The monomer–dimer gas on the quartz net with two types of bond

The infinite quartz net has sites A, B and C in each cell (r₁,r₂,r₃). With a bare letter meaning cell 0, the bonds of type 1 are the translates of A–B, A–B(−1,0,0), A–C(−1,0,−1), A–C(0,−1,−1) and B–C; those of type 2 are the translates of B–C(0,−1,0). Dimers cover bonds, no two sharing a site, with activity 2z on type 1 and z on type 2, where z = 1. Bound the pressure p = lim (ln Z)/N per site.

Bounds are rounded outwards (lower ones down, upper ones up), and the gaps between them come from the printed numbers.

By Heilmann–Lieb the matching polynomial's roots are real, with squares x ≤ 4×6 = 24, as a path continues along bonds of total weight at most 6. So p is the mean of g(x) = ½ ln(1 + x), whose derivatives alternate in sign. By Godsil, ⟨xᵏ⟩ counts closed walks of length 2k on the tree of self-avoiding paths, each outward step weighted by its activity over z.

From A, the paths of 1, 2, … steps weigh 8, 40, 224, 1232, 6592, and the closed walks of 2, 4, … steps 8, 8² + 4×2×5 = 104, 8³ + 2×8×40 + 4×2×5² + 224 = 1576, then 25896 and 447656.
From B or C, the paths of 1, 2, … steps weigh 7, 40, 214, 1160, 6380, and the closed walks of 2, 4, … steps 7, 7² + 2×2×6 + 2×5 + 6 = 89, 7³ + 2×7×40 + 2×2×6² + 2×5² + 6² + 214 = 1347, then 22189 and 384663.
With three rings of 6 bonds per cell, of total weight 96, the mean first departs from that on the tree of all non-reversing paths at k = 6: 7273150 − 12×96/3 = 7272766.

For k = 0, 1, …, the moments mₖ = ⟨xᵏ⟩ begin 1, 22/3, 94, 4270/3, 70274/3, 1216982/3, 7272766, 401139502/3. The means of (24 − x)xᵏ begin 50/3, 82, 2498/3, 32206/3, 469594/3, 2463090.

A Gauss, Radau or Lobatto rule replaces the spectrum by a few weighted nodes with the same moments up to order K, fixing none, one or both ends of x's range as nodes. The others are the roots of a polynomial that is orthogonal under the weight which vanishes at those ends. The rule integrates a Hermite interpolant of g, whose remainder has one sign, so rules with a node at 0 give lower bounds and the others upper bounds.
K = 1: Lobatto gives (25/36) g(0) + (11/36) g(24), so p ≥ 0.491.
   Gauss gives g(22/3), so p ≤ 1.061.
K = 2: Radau gives (181/423) g(0) + (242/423) g(141/11), so p ≥ 0.751.
   Radau gives 0.8735 g(123/25) + (181/1431) g(24) ≈ 0.777 + 0.204, so p ≤ 0.981.
K = 3: Lobatto gives 0.3580 g(0) + 0.5832 g(1249/123) + 0.05879 g(24) ≈ 0 + 0.7033 + 0.0946, so p ≥ 0.797.
   Gauss, from the roots of 181x² − 3303x + 7208, gives 0.6359 g(2.534) + 0.3641 g(15.71) ≈ 0.4014 + 0.5127, so p ≤ 0.915.
K = 4: Radau, from the roots of 901x² − 21368x + 99023, gives 0.2728 g(0) + 0.4799 g(6.317) + 0.24725 g(17.399) ≈ 0 + 0.4775 + 0.3600, so p ≥ 0.837.
   Radau, from the roots of 4024x² − 62237x + 105167, gives 0.56068 g(1.9308) + 0.41025 g(13.536) + 0.02907 g(24) ≈ 0.3014 + 0.5490 + 0.0468, so p ≤ 0.898.
K = 5: Lobatto, from the roots of 105167x² − 2191846x + 8488711, gives 0.24207 g(0) + 0.44421 g(5.141) + 0.29877 g(15.70) + 0.014947 g(24) ≈ 0 + 0.4031 + 0.4206 + 0.0241, so p ≥ 0.847.
   Gauss, from the roots of 16211x³ − 473422x² + 3405115x − 3542832, gives 0.45231 g(1.248) + 0.37245 g(9.482) + 0.17524 g(18.47) ≈ 0.183 + 0.438 + 0.260, so p ≤ 0.881.
K = 6: Radau, from the roots of 41005x³ − 1417957x² + 13841421x − 33190441, gives 0.1992 g(0) + 0.3743 g(3.567) + 0.2969 g(11.83) + 0.1296 g(19.18) ≈ 0 + 0.2843 + 0.3788 + 0.1947, so p ≥ 0.857.
   Radau, from the roots of 6164525x³ − 162304546x² + 1020749023x − 884043918, gives 0.41174 g(1.0273) + 0.3588 g(8.129) + 0.22174 g(17.173) + 0.007755 g(24) ≈ 0.1455 + 0.3967 + 0.3215 + 0.0125, so p ≤ 0.877.

Gaps are relative to the last row's midpoint, p ≈ 0.866, and some odd K are skipped.
K | p ≥ | p ≤ | gap/p
6 | 0.857 | 0.877 | 2.3%
7 | 0.860 | 0.872 | 1.4%
8 | 0.8636 | 0.8698 | 0.72%
10 | 0.8654 | 0.8677 | 0.27%
12 | 0.86612 | 0.86691 | 0.091%
13 | 0.86623 | 0.86671 | 0.055%
These rules and 13 exact moments took 0.6 s. The Mayer series begins 11/3 − 47/2 + 2135/9 − 35137/12 ≈ −2711, with growing terms. At K = 8, knowing only x ≤ 48 gives p ≤ 0.8707, and having no ceiling p ≤ 0.8713, which multiply the gap by 1.1 and 1.2.

The covered share of the sites is ρ = ⟨zx/(1 + zx)⟩. Its derivatives in x alternate too, and the rules without the top node are Padé approximants. These are the first few.
ρ ≤ 22z/(3 + 22z) = 0.8800
ρ ≥ 242z/(33 + 423z) ≥ 0.5307
ρ ≤ (3982z + 21624z²)/(543 + 9909z + 21624z²) ≤ 0.7983
ρ ≥ (19822z + 216014z²)/(2703 + 64104z + 297069z²) ≥ 0.6481
ρ ≤ (356642z + 5843782z² + 10628496z³)/(48633 + 1420266z + 10215345z² + 10628496z³) ≤ 0.7543
K = 13 gives 0.7154 ≤ ρ ≤ 0.7183. The Bethe approximation, which ignores rings, gives p ≈ 0.86636, and that is not excluded by the bounds.